Ground-state phase diagram of the Ising model on the square-octagon lattice

The infinite square-octagon lattice consists of the integer points (x, y) with exactly one coordinate divisible by 3, with metric R² = x² + y². Each site has a spin σ = ±1, and H = Σ J σᵢσⱼ − Σ h σᵢ, counting each pair once, with couplings labelled by symmetry class.

class | R² | example | pairs per site
1 | 1 | (1,0) to (2,0) | 1/2
2 | 2 | (1,0) to (0,1) | 1
6′ | 9 | (0,1) to (3,1) | 1

Bound the ground-state energy per site, E₀, for all real J₁, J₂, J₆′ and h.

With spatial averages M = ⟨σ⟩ and C = ⟨σᵢσⱼ⟩, the energy per site is E = −hM + (1/2)J₁C₁ + J₂C₂ + J₆′C₆′. An inequality that holds in every state of a small cluster can be averaged over all the cluster's symmetry images. That makes it a linear constraint on these moments in any configuration, periodic or not. Below, a, b, c, … are the values on a cluster's sites, in order, and brackets give the classes of their pairs. A star marks the image under reversal of all spins.

On the pair a (0,1), b (3,1) [in class 6′], L₁ = ⟨(1−a)(1−b)⟩ = 1 − 2M + C₆′ ≥ 0.
On (1,0), (0,1) [in class 2], L₂ = ⟨(1−a)(1−b)⟩ = 1 − 2M + C₂ ≥ 0.
On (1,0), (2,0) [in class 1], L₃ = ⟨(1−a)(1−b)⟩ = 1 − 2M + C₁ ≥ 0.
On the 4-site cluster a (1,0), b (2,0), c (3,1), d (0,1) [ab in class 1; bc, da in 2; cd in 6′], one of a = b, b = c, c ≠ d, d = a must fail. Their failure rates obey (1 − C₁)/2 + 2(1 − C₂)/2 + (1 + C₆′)/2 ≥ 1, or L₄ = 2 − C₁ − 2C₂ + C₆′ ≥ 0.
On the sites of L₄, one of a = b, b ≠ c, c ≠ d, d ≠ a must fail. Their failure rates obey (1 − C₁)/2 + 2(1 + C₂)/2 + (1 + C₆′)/2 ≥ 1, or L₅ = 2 − C₁ + 2C₂ + C₆′ ≥ 0.
On a (1,0), b (0,1), c (3,1), d (2,0) [da in 1; ab, cd in 2; bc in 6′], one of a = b, b = c, c = d, d ≠ a must fail. Their failure rates obey 2(1 − C₂)/2 + (1 − C₆′)/2 + (1 + C₁)/2 ≥ 1, or L₆ = 2 + C₁ − 2C₂ − C₆′ ≥ 0.
On a (3,1), b (0,1), c (1,0), d (2,0) [cd in 1; bc, da in 2; ab in 6′], one of a = b, b ≠ c, c ≠ d, d ≠ a must fail. Their failure rates obey (1 − C₆′)/2 + 2(1 + C₂)/2 + (1 + C₁)/2 ≥ 1, or L₇ = 2 + C₁ + 2C₂ − C₆′ ≥ 0.
On a (1,0), b (2,0), c (0,1), d (3,1), e (1,3), f (2,3), add these lines, whose means follow the arrows:
  −(a + b + e + f) − 2(c + d) → −8M
  −2ef − 6ab → −8C₁
  4(ac + bd) → 8C₂
  2cd + ae + bf → 4C₆′
  2(ce + df) − 2(ad + bc) → 0, in a further class 4, with R² = 5
Over 2⁶ states the least sum is −12, so L₈ = 3 − 2M − 2C₁ + 2C₂ + C₆′ ≥ 0.
On a (1,0), b (2,0), c (0,1), d (3,1), e (0,2), f (3,2), add:
  −(c + d + e + f) − 2(a + b) → −8M
  2ab + ce + df → 4C₁
  4(ac + bd) → 8C₂
  −2ef − 6cd → −8C₆′
  2(ae + bf) − 2(ad + bc) → 0, in class 4
Over 2⁶ states the least sum is −12, so L₉ = 3 − 2M + C₁ + 2C₂ − 2C₆′ ≥ 0.

These and their starred images, with the obvious 1 − C₁ ≥ 0 and 1 − C₆′ ≥ 0, enclose a polytope with 15 vertices, listed here up to reversal. As E is linear, its least value at a vertex bounds E₀ from below.

vertex | k with Lₖ = 0 | M | C₁ | C₂ | C₆′ | E
I | 1, 2, 3, 4, 6 | 1 | 1 | 1 | 1 | (J₁ + 2J₂ + 2J₆′ − 2h)/2
II | 2, 3, 9 | 1/2 | 0 | 0 | 1 | (2J₆′ − h)/2
III | 2, 2*, 5, 7, 8, 8*, 9, 9* | 0 | 1 | −1 | 1 | (J₁ − 2J₂ + 2J₆′)/2
IV | 3, 3*, 6, 7, 9, 9* | 0 | −1 | 0 | 1 | (2J₆′ − J₁)/2
V | 1, 2, 8 | 1/2 | 1 | 0 | 0 | (J₁ − h)/2
VI | 2, 3, 7, 9 | 1/4 | −1/2 | −1/2 | 1/2 | (2J₆′ − J₁ − 2J₂ − h)/4
VII | 1, 1*, 4, 5, 8, 8* | 0 | 1 | 0 | −1 | (J₁ − 2J₆′)/2
VIII | 1, 1*, 3, 3*, 4, 6 | 0 | −1 | 1 | −1 | (2J₂ − J₁ − 2J₆′)/2
IX | 1, 1*, 2, 2*, 3, 3*, 5, 7 | 0 | −1 | −1 | −1 | (−J₁ − 2J₂ − 2J₆′)/2
X | 1, 2, 5, 8 | 1/4 | 1/2 | −1/2 | −1/2 | (J₁ − 2J₂ − 2J₆′ − h)/4

Periodic structures realize these:
I: σ = +1 everywhere.
II: σ = −1 only where x ≡ 2 mod 3 (4-site cell).
III: σ = −1 only where x ≡ 1, 2 mod 3 (4-site cell).
IV: σ = −1 only where x − y ≡ 2 mod 3 (4-site cell).
V: σ = −1 only where x + 3y ≡ 1, 2 mod 6 (8-site cell).
VI: σ = −1 only where 2x + 3y ≡ 0, 4 mod 6 (8-site cell).
VII: σ = −1 only where x − y ≡ 1, 2 mod 6 (8-site cell).
VIII: σ = −1 only where x + y ≡ 0 mod 2 (8-site cell).
IX: σ = −1 only where 3x + y ≡ 0, 1, 5 mod 6 (8-site cell).
X: σ = −1 only at (0,−1), (2,0), (0,1), (0,2), (4,3), (0,4), with periods (6,0), (0,6) (16-site cell).

As all 15 are realized, the bound is always exact. A realized vertex is a ground state wherever no adjacent vertex (in brackets) is lower, for example:
VIII: J₁ + 2J₆′ ≥ h (I), J₁ + 2J₆′ + h ≥ 0 (I*), 2J₆′ ≥ J₂ (IV), J₁ ≥ J₂ (VII), J₂ ≤ 0 (IX).
IX: J₁ + 2J₂ + 2J₆′ ≥ h (I), J₁ + 2J₂ + 2J₆′ + h ≥ 0 (I*), J₁ + 2J₆′ ≥ 0 (III), J₂ + 2J₆′ ≥ 0 (IV), J₁ + 2J₂ + 6J₆′ ≥ h (VI), J₁ + 2J₂ + 6J₆′ + h ≥ 0 (VI*), J₁ + J₂ ≥ 0 (VII), J₂ ≥ 0 (VIII), 3J₁ + 2J₂ + 2J₆′ ≥ h (X), 3J₁ + 2J₂ + 2J₆′ + h ≥ 0 (X*).
X: J₁ + 6J₆′ + h ≥ 2J₂ (III), J₁ + 2J₂ + 2J₆′ ≥ h (V), J₁ + 2J₂ + h ≥ 2J₆′ (VII), h ≥ 3J₁ + 2J₂ + 2J₆′ (IX).

The last table starts from the box in which each moment has its own range, and admits the Lₖ by cluster size. It counts the region's vertices and those that a structure realizes. The searches whose results were kept took 0.1 s, with candidate clusters and inequalities already listed.

inequalities | vertices | realized | relative volume
none | 16 | 2 | 5.19
up to 2 sites | 9 | 5 | 1.30
up to 4 sites | 11 | 7 | 1.01
up to 6 sites | 15 | 15 | 1.00